Sturmian bounds for LiHeH₄⁸⁺ as a piece of the triangular lattice

Nuclei 1–6, of charges 2, 1, 3, 1, 1, 1, are fixed in the xy plane at (0,1), (1,0), (1,2), (2,1), (2,3) and (3,2), with x in units of 0.3 and y in units of 0.3√3. An electron in ℝ³, at distances r₁, …, r₆ from them, has H = −½Δ − 2/r₁ − 1/r₂ − 3/r₃ − 1/r₄ − 1/r₅ − 1/r₆ in atomic units. We enclose its ground energy E.

Bounds are rounded outwards (lower ones down, upper ones up), and the ratios Mv/v up for E's lower bound and down for its upper one. Gaps and percentages of −E come from the printed bounds.

The point group is Cs, and no two sites are equivalent. The table gives the distances Rᵢⱼ, the potential of the other charges Zⱼ, and ⟨H⟩ (rounded up) in each nucleus's own 1s orbital. Distances, overlaps and matrices are shown rounded, but used unrounded.
site | to 1 | to 2 | to 3 | to 4 | to 5 | to 6 | Σ Zⱼ/Rᵢⱼ | 1s energy
1 | 0 | 0.6 | 0.6 | 0.6 | 1.2 | 1.04 | 10.1 | −10.3
2 | 0.6 | 0 | 1.04 | 0.6 | 1.59 | 1.2 | 9.35 | −6.46
3 | 0.6 | 1.04 | 0 | 0.6 | 0.6 | 0.6 | 9.30 | −13.1
4 | 0.6 | 0.6 | 0.6 | 0 | 1.04 | 0.6 | 12.6 | −7.26
5 | 1.2 | 1.59 | 0.6 | 1.04 | 0 | 0.6 | 9.93 | −6.56
6 | 1.04 | 1.2 | 0.6 | 0.6 | 0.6 | 0 | 11.1 | −6.91
Site 3 gives E ≤ −13.1, and merging all 9 units of charge gives E ≥ −40.5.

In the inner product of −½Δ + k²/2, k/rᵢ = Σₙ Pᵢₙ/n, where Pᵢₙ projects on the n² Sturmians of shell n about site i (hydrogen orbitals, all with exponent k). So H ≥ −k²/2 exactly when K = Σ ZᵢPᵢₙ/n is at most k (Birman–Schwinger). Past shell N, replacing 1/n by 1/(N+1) raises K and gives a lower bound on E, while replacing it by 0 gives an upper bound. As Σₙ Pᵢₙ = 1, either leaves a finite matrix.

For N = 1, K ≤ 4.5 + ½Σ ZᵢPᵢ₁, and that sum's nonzero eigenvalues are those of Mᵢⱼ = S(Rᵢⱼ)Zⱼ, with the overlap S(R) = (1+kR)e^(−kR). For a positive v, the top one lies between the least and greatest (Mv)ᵢ/vᵢ (Collatz–Wielandt). At k = 6.2, S(0.6) = 0.114, S(1.04) = 0.012, S(1.2) = 0.0050 and S(1.59) = 0.00058. Here are M and a v:
M | 1 | 2 | 3 | 4 | 5 | 6 | v | Mv/v
1 | 2 | 0.114 | 0.343 | 0.114 | 0.005 | 0.012 | 1 | 2.932
2 | 0.229 | 1 | 0.036 | 0.114 | 0.001 | 0.005 | 1 | 1.420
3 | 0.229 | 0.012 | 3 | 0.114 | 0.114 | 0.114 | 2 | 3.292
4 | 0.229 | 0.114 | 0.343 | 1 | 0.012 | 0.114 | 1 | 2.156
5 | 0.010 | 0.001 | 0.343 | 0.012 | 1 | 0.114 | 1 | 1.824
6 | 0.024 | 0.005 | 0.343 | 0.114 | 0.114 | 1 | 1 | 1.944
So K ≤ 4.5 + 3.292/2 ≤ 6.2, and E ≥ −19.22.
For the upper bound, K ≥ Σ ZᵢPᵢ₁. At k = 3.9, S(0.6) = 0.322, S(1.04) = 0.088, S(1.2) = 0.053 and S(1.59) = 0.015. Here are M and a v:
M | 1 | 2 | 3 | 4 | 5 | 6 | v | Mv/v
1 | 2 | 0.322 | 0.965 | 0.322 | 0.053 | 0.088 | 10 | 3.926
2 | 0.643 | 1 | 0.263 | 0.322 | 0.015 | 0.053 | 4 | 4.353
3 | 0.643 | 0.088 | 3 | 0.322 | 0.322 | 0.322 | 15 | 3.902
4 | 0.643 | 0.322 | 0.965 | 1 | 0.088 | 0.322 | 8 | 4.122
5 | 0.105 | 0.015 | 0.965 | 0.088 | 1 | 0.322 | 6 | 4.090
6 | 0.176 | 0.053 | 0.965 | 0.322 | 0.322 | 1 | 7 | 3.992
So K reaches 3.902 ≥ 3.9, and E ≤ −7.605.

More shells, with k tuned, give these bounds in interval arithmetic. Only functions invariant under Cs are needed, as the ground state is positive.
N | functions | tail 9/(N+1) | lower | upper | gap/(−E) | time
1 | 6 | 9/2 | −18.5 | −7.7 | 78% | 20 ms
2 | 24 | 3 | −14.8 | −11.1 | 27% | 20 ms
3 | 60 | 9/4 | −14.2 | −13.0 | 8.7% | 20 ms
4 | 120 | 9/5 | −13.99 | −13.56 | 3.1% | 30 ms
6 | 336 | 9/7 | −13.91 | −13.78 | 0.94% | 70 ms
8 | 720 | 1 | −13.883 | −13.825 | 0.42% | 0.3 s
11 | 1716 | 3/4 | −13.871 | −13.845 | 0.19% | 2.9 s
From N = 6 to 11 the gap falls like N^−2.7. The upper bound passes site 3's −13.1 by N = 4. An uncertified Ritz calculation in 312 Gaussians gives −13.861.

A cut only misprices the weight beyond it. Here, uncertified, are the N = 11 trial state's weights ⟨Pᵢₙ⟩ in percent, the Gaussians' ⟨1/rᵢ⟩ = −∂E/∂Zᵢ, and the same derivative of the N = 2 lower bound.
site | n=1 | 2 | 3 | 4 | 5 | n>5 | ⟨1/rᵢ⟩ | at N=2
1 | 23.1 | 37.9 | 26.8 | 6.6 | 2.3 | 3.3 | 1.97 | 2.16
2 | 2.7 | 15.1 | 32.1 | 27.2 | 10.5 | 12.4 | 1.15 | 1.53
3 | 70.9 | 23.7 | 4.4 | 0.5 | 0.2 | 0.3 | 3.12 | 3.84
4 | 19.2 | 43.9 | 27.0 | 4.2 | 2.2 | 3.5 | 1.91 | 2.02
5 | 6.2 | 27.0 | 38.4 | 18.1 | 5.1 | 5.2 | 1.42 | 1.72
6 | 10.7 | 35.8 | 36.2 | 10.1 | 3.0 | 4.2 | 1.63 | 1.84
So ⟨−½Δ⟩ ≈ −13.86 + 2×1.97 + 1.15 + 3×3.12 + 1.91 + 1.42 + 1.63 ≈ 5.6. Cutting only some sites from 8 shells to 2 drops the lower bound from −13.89 to −14.14 for {2} (1.8% of −E), −14.03 for {1} (1.0%), −14.02 for {5} (0.94%), −13.97 for {6} (0.58%), −13.95 for {4} (0.43%) and −13.91 for {3} (0.14%).